3 particles with the Coulomb repulsion 1/r in a periodic 2D cell

3 identical classical particles lie in a periodic cell of area 3, which is a 60° rhombus. They and their images interact by v(r) = 1/r, in a uniform neutralizing background. Enclose e₀, the least value of the energy per particle e.

Bounds, including the one on the difference from the infinite crystal, are rounded outwards (lower ones down, upper ones up). Gaps come from the printed bounds.

The edges are 1.861, 1.861, and the wave exp(2πik·x) with indices (n₁ n₂) has k² = q/2.598, where q = n₁² + n₂² − n₁n₂. Take Ewald's split v = s + w with s = erfc(√π r)/r, and let a hat denote the Fourier transform. Then e = b + ½ Σ s(r) + ½ Σ m ŵ(k). The first sum is over a particle's partners and images, averaged over particles, and the second over k ≠ 0, with m = |Σ exp(2πik·x)|²/9. The constant is b = [−ŝ(0) − w(0)]/2 = −2. Both sums are nonnegative, and a particle's own images give 4.97×10⁻⁶, so e₀ ≥ −2.0000.

A Bravais lattice fits if its reciprocal basis has integer indices with determinant ±3. The best found are:
basis | q | first three r (partners) | ½ Σ s | ½ Σ m ŵ | e, at most
(1 2) (1 −1) | 3, 3 | 1.075 (6), 1.861 (6), 2.149 (6) | 0.0197421053 | 0.0197421053 | −1.960515789
(1 0) (1 3) | 1, 7 | 0.62 (2), 1.241 (2), 1.641 (4) | 0.195 | 0.195 | −1.610
None of 302 numerical descents beats the first.

Following Delsarte and Yudin, move a function g(x) = Σ g_k cos(2πk·x)/3 from the first sum to the second. Both stay nonnegative if g lies below s summed over images and g_k ≥ −ŵ(k), and the bound rises by [g₀ − g(0)]/2. Linear programs find g, and Taylor bounds on boxes prove the inequality. Gaps are relative to the 0.0395 between b and the upper bound. Unused waves have g_k = 0, so their ½ Σ m ŵ is dropped, which is listed for the best trial on the same scale. The relaxed (dual) optimum can give an unused wave an impossible m ≤ −0.002, and the first with k² < 5.5 is named.
q up to | waves | lower bound | gap | dropped | violated | seconds
1 | 6 | −1.9803 | 50% | 50% | – | 0.04
4 | 18 | −1.96052088 | 0.013% | under 0.1% | – | 0.04 (second of two passes)
7 | 30 | no gain | – | under 0.1% | – | 0.04
13 | 54 | −1.960515806 | 4.3×10⁻⁵% | under 0.1% | – | 0.04 (second of two passes)
So −1.960515806 ≤ e₀ ≤ −1.960515789. The smallest gaps also reflect the solver's tolerance, which tightens from row to row.

The waves of the best certificate, with m averaged over those related by symmetry (uncertified; 0 means zero within the solvers' tolerance):
indices | number | q | k | ŵ | ŵ + g_k | m, relaxed | m, trial
(1 1) | 6 | 1 | 0.620 | 0.193 | 0.0020 | 0 | 0
(2 1) | 6 | 3 | 1.075 | 0.00658 | 0 | 1 | 1
(2 2) | 6 | 4 | 1.241 | 0.00151 | 0.00045 | 0 | 0
(3 2) | 12 | 7 | 1.641 | 2.36×10⁻⁵ | 0.00020 | 0 | 0
(3 3) | 6 | 9 | 1.861 | 1.66×10⁻⁶ | 0 | 1 | 1
(4 2) | 6 | 12 | 2.149 | 3.33×10⁻⁸ | 0 | 1 | 1
(4 3) | 12 | 13 | 2.237 | 9.20×10⁻⁹ | 0.00015 | 0 | 0

The infinite triangular crystal has e = −1.960515789. The trial matches that, and nothing in this cell is more than 1.7×10⁻⁸ lower.